Gap of a valence-bond solid of spins 5/2, 2 and 3

An infinite chain repeats the sites A, B, C, D, of spins 5/2, 2, 5/2, 3. H = Σhᵢ has P(7/2) + 2P(9/2) on AB, P(7/2) + 2P(9/2) on BC, P(7/2) + 2P(9/2) + 3P(11/2) on CD and P(7/2) + 2P(9/2) + 3P(11/2) on DA, where P(J) projects two neighbours on total spin J. Bound the bulk gap Δ.

All bounds are rounded outwards (lower ones down, upper ones up). The percentage width comes from the printed bounds, as does the percentage after “at least”, which is rounded down.

The ground state Ω has n = 2, 2, 3, 3 spin-½ singlets on AB, BC, CD, DA, which caps J at 5/2, 5/2, 5/2, 5/2, and is unique by the AKLT argument. With x = Sᵢ·Sᵢ₊₁:
AB, BC: J = 1/2, 3/2, 5/2, 7/2, 9/2 has x = −7, −11/2, −3, 1/2, 5, so h = −(x + 7)(2x + 11)(x + 3)(22x − 155)/45360
CD, DA: J = 1/2, 3/2, 5/2, 7/2, 9/2, 11/2 has x = −10, −17/2, −6, −5/2, 2, 15/2, so h = (x + 10)(2x + 17)(x + 6)(94x² − 1163x + 4425)/2494800

Upper bounds. The single mode ΣuᵢSᵢᶻΩ is orthogonal to Ω. Sᵢᶻ raises a bond's total spin J by at most 1, so the bond costs K|uᵢ − uᵢ₊₁|², with K the product of the top J's probability, the mean squared matrix element and the first penalty. Correlations are ⟨SᵢᶻSⱼᶻ⟩ = (Sᵢ+1)(Sⱼ+1)/3 times −n/(n+2) for each bond between.
bond | J: probability | squared element | K | −n/(n+2)
AB | 1/2: 3/10, 3/2: 21/50, 5/2: 7/25 | 5/2 → 7/2: 6/7 | 6/25 | −1/2
BC | 1/2: 3/10, 3/2: 21/50, 5/2: 7/25 | 5/2 → 7/2: 6/7 | 6/25 | −1/2
CD | 1/2: 1/3, 3/2: 32/75, 5/2: 6/25 | 5/2 → 7/2: 10/7 | 12/35 | −3/5
DA | 1/2: 1/3, 3/2: 32/75, 5/2: 6/25 | 5/2 → 7/2: 10/7 | 12/35 | −3/5
For uᵢ = (−1)ⁱ a cell has energy 816/175 and squared norm 672/13, so Δ ≤ 221/2450. Optimizing a plane wave that alters Ω's matrix-product tensors on 1, 2 sites (35, 183 parameters, 0.09 s) gives Δ ≤ 0.0902, 0.0647 at a phase per cell of 0. On 1 site, waves with Sᶻ = 0, 1, 2 give 0.0902, 0.0902, 0.280.

On three sites the penalized spins of the two bonds overlap by 6j symbols. The lowest sectors of h₁ + h₂ with several states in which both bonds can be penalized:
sites | total spin | bond spins | overlaps | least nonzero level
ABC | 2 | 7/2,9/2 × 7/2,9/2 | [[17/45,2√5/63], [2√5/63,1/126]] | (2205E² − 5747E + 2700)(2205E² − 7483E + 6102) = 0, E = 0.6149
ABC | 3 | 7/2,9/2 × 7/2,9/2 | [[38/63,4√11/63], [4√11/63,5/126]] | (441E² − 1022E + 297)(441E² − 1624E + 1431) = 0, E = (73 − 4√166)/63
ABC | 4 | 7/2,9/2 × 7/2,9/2 | [[2/3,4√5/21], [4√5/21,5/42]] | (7E − 9)(21E − 55)(147E² − 308E + 33) = 0, E = (22 − √385)/21
BCD | 3/2 | 7/2,9/2 × 7/2 | [[4√3/21], [√6/42]] | 147E³ − 588E² + 718E − 261 = 0, E = 0.6675
BCD | 5/2 | 7/2,9/2 × 7/2,9/2 | [[38/63,4√11/63], [4√11/63,5/126]] | (441E² − 1022E + 297)(441E² − 1624E + 1431) = 0, E = (73 − 4√166)/63
BCD | 7/2 | 7/2,9/2 × 7/2,9/2,11/2 | [[4√11/21,47√22/462,√(8/693)], [2√22/21,10√11/231,√77/462]] | 0.09648
CDA | 2 | 7/2,9/2 × 7/2,9/2 | [[38/63,4√11/63], [4√11/63,5/126]] | (441E² − 1022E + 297)(441E² − 1624E + 1431) = 0, E = (73 − 4√166)/63
CDA | 3 | 7/2,9/2,11/2 × 7/2,9/2,11/2 | [[37/63,2√5/9,√6/21], [2√5/9,239/1386,√30/231], [√6/21,√30/231,1/462]] | 0.08111
CDA | 4 | 7/2,9/2,11/2 × 7/2,9/2,11/2 | [[1/21,46√11/231,√6006/231], [46√11/231,191/462,√546/231], [√6006/231,√546/231,1/66]] | (3234E² − 16429E + 19811)(3234E³ − 22379E² + 43625E − 18150) = 0, E = 0.5679
DAB has the same least levels as BCD.
Over all sectors, listed or not, the nonzero levels are at least 0.1132 on ABC; 0.0964 on BCD and DAB; 0.0811 on CDA. As H² ≥ Σ(hᵢ + hᵢ₊₁)² − Σhᵢ², and h² is at most its largest weight times h, H² ≥ γH holds with γ, set by CD, equal to 0.0964 + 0.0811 − 3, which is not positive.

Lower bounds. Let εₘ be the least nonzero level of m consecutive terms with open ends. Terms more than 1 apart commute, so their products are ≥ 0, and ‖h‖ ≤ 3. Squaring the block and adding its translates, as Knabe did, then gives Δ ≥ (mεₘ − 3)/(m − 1), which no length below makes positive. More flexibly, a semidefinite program makes Σᵢⱼhᵢhⱼ/(m − |i − j|) − γΣhᵢ/m + Y⊗1 − 1⊗Y ≥ 0 on the block, where Y acts on the excited states of m − 1 terms, within each total spin. Over all translates Y cancels and only distant products are missing, so H² ≥ γH and Δ ≥ γ.
m | largest matrix | εₘ ≥ | its total spin and sites | unknowns in Y | γ | seconds
2 | 6 | 0.0811 | 3, CDA | 10 | fails (≈ −0.99) | 0.1
3 | 23 | 0.0789 | 1, BCDA | 216 | fails (≈ −0.083) | 0.5
4 | 125 | 0.0741 | 3, BCDAB | 4978 | 0.0509 | 29

What mattered at m = 4. Each version of that inequality is limited by a worst block state (uncertified), whose products at distance 0, 1, … add up to about the best γ, in units of its energy. With Y = 0 it has 17, 33, 33, 17% of its energy on successive terms (averaged over degenerate states), whereas Y forces equal shares, on average over where the block starts.
version | % of its energy in the leading parts of h | products by distance | γ
Y = 0 | CD(7/2): 29, DA(7/2): 29, AB(7/2): 15, BC(7/2): 15, the rest: 12 | 1.117, −1.505, 0.199, 0.003 | none
no products beyond distance 1 | CD(7/2): 22, DA(7/2): 22, AB(7/2): 19, BC(7/2): 19, the rest: 18 | 1.190, −1.521 | none
full | CD(7/2): 26.4, DA(7/2): 26.4, AB(7/2): 19.2, BC(7/2): 19.2, the rest: 8.8 | 1.0887, −1.2348, 0.1931, 0.0039 | 0.0509

So 0.0509 ≤ Δ ≤ 0.0647, a width of 21% of the upper bound. The bound from the best explicit u above is too high by at least 39%.